Frustrating spins 2 and 5/2 on a 6-site fragment of the triangular lattice

Sites 1, 2, 3, 5 have spin s = 2; sites 4, 6 have spin s = 5/2. H = Σ J Sᵢ·Sⱼ over 8 bonds:
J = 2 on 2–4, 4–5, 5–6
J = 1 on 1–2, 2–3, 3–5
J = x on 1–3, 3–4
As x rises from 0, bound the first point x* at which the ground state's total spin changes.

Bounds are rounded outwards (lower ones down, upper ones up), and the intercepts and slopes of the states' lines are rounded up. Percentages come from the printed bounds.

Write H = A + xB. For x ≤ 0, Lieb–Mattis applies to the sublattices {1,3,4,6} and {2,5}, of spins 2×2 + 2×5/2 = 9 and 2×2 = 4, so S = 5. Let E be the lowest energy with S = 5, and F that of the other 13 sectors. Certified diagonalization (0.2 s) gives, at x = 0:
S | multiplets | energy ≥ | slope ⟨B⟩ ≤
1 | 211 | −40.796 | 0.760
2 | 311 | −42.630 | 2.519
3 | 363 | −44.471 | 4.531
4 | 365 | −46.309 | 6.683
5 | 325 | −48.130 | 8.868
6 | 260 | −41.895 | 8.760
7 | 188 | −34.455 | 8.642
8 | 122 | −25.720 | 8.532
The 6 sectors left out have energy ≥ −37.490.

Split B into solvable pieces, with S(…) summing spins:
  S₃·S(1,4) ≥ −2×(9/2 + 1) = −11
So B ≥ −11. By Weyl, F ≥ −46.309 − 11x while E's state at x = 0 gives E ≤ −48.129 + 8.868x, so x* ≥ 1.82/19.868 ≥ 0.0916.

E and F are concave, so they lie above their chords and below their states' lines ⟨A⟩ + x⟨B⟩. The spin holds while one of E's lines is under F's chords, and has changed once one of F's lines is under E's chords. A coarse scan first finds the spin changed at x = 1, so start there.
x = 1: E ≥ −39.315 with line −48.026 + 8.713x, and F ≥ −44.458 (S = 2) with line −38.349 − 6.108x.
  −48.129 + 8.868x minus F's chord is −1.82 at 0 and 5.197 at 1, so x* ≥ 1×1.82/7.017 ≥ 0.25.
  −38.349 − 6.108x minus E's chord is 9.781 at 0 and −5.142 at 1, so x* ≤ 1×9.781/14.923 ≤ 0.66.
x = 0.5: E ≥ −43.706 with line −48.117 + 8.825x, and F ≥ −43.704 (S = 4) with line −45.652 + 3.9x.
  [0, 0.5] is safe: at worst, at 0.5, −43.7045 < −43.7040.
  −48.117 + 8.825x minus F's chord is −0.0005 at 0.5 and 5.166 at 1, so x* ≥ 0.5 + 0.5×0.0005/5.1665 ≥ 0.5000.
  −45.652 + 3.9x minus E's chord is 0.004 at 0.5 and −2.437 at 1, so x* ≤ 0.5 + 0.5×0.004/2.441 ≤ 0.5009.

So 0.5000 ≤ x* ≤ 0.5009. The width is 0.18% of the lower end, and Weyl's bound reached 18% of that end. To first order in x, S = 4 would cross at (−46.309 + 48.13)/(8.868 − 6.683) ≈ 0.833. Classical spins start to cant near 0.516. Further diagonalization finds a ground state with S = 4 at x = 0.502; S = 2 at x = 1; S = 1 at x = 1.5, 2, 3, 5 and 10.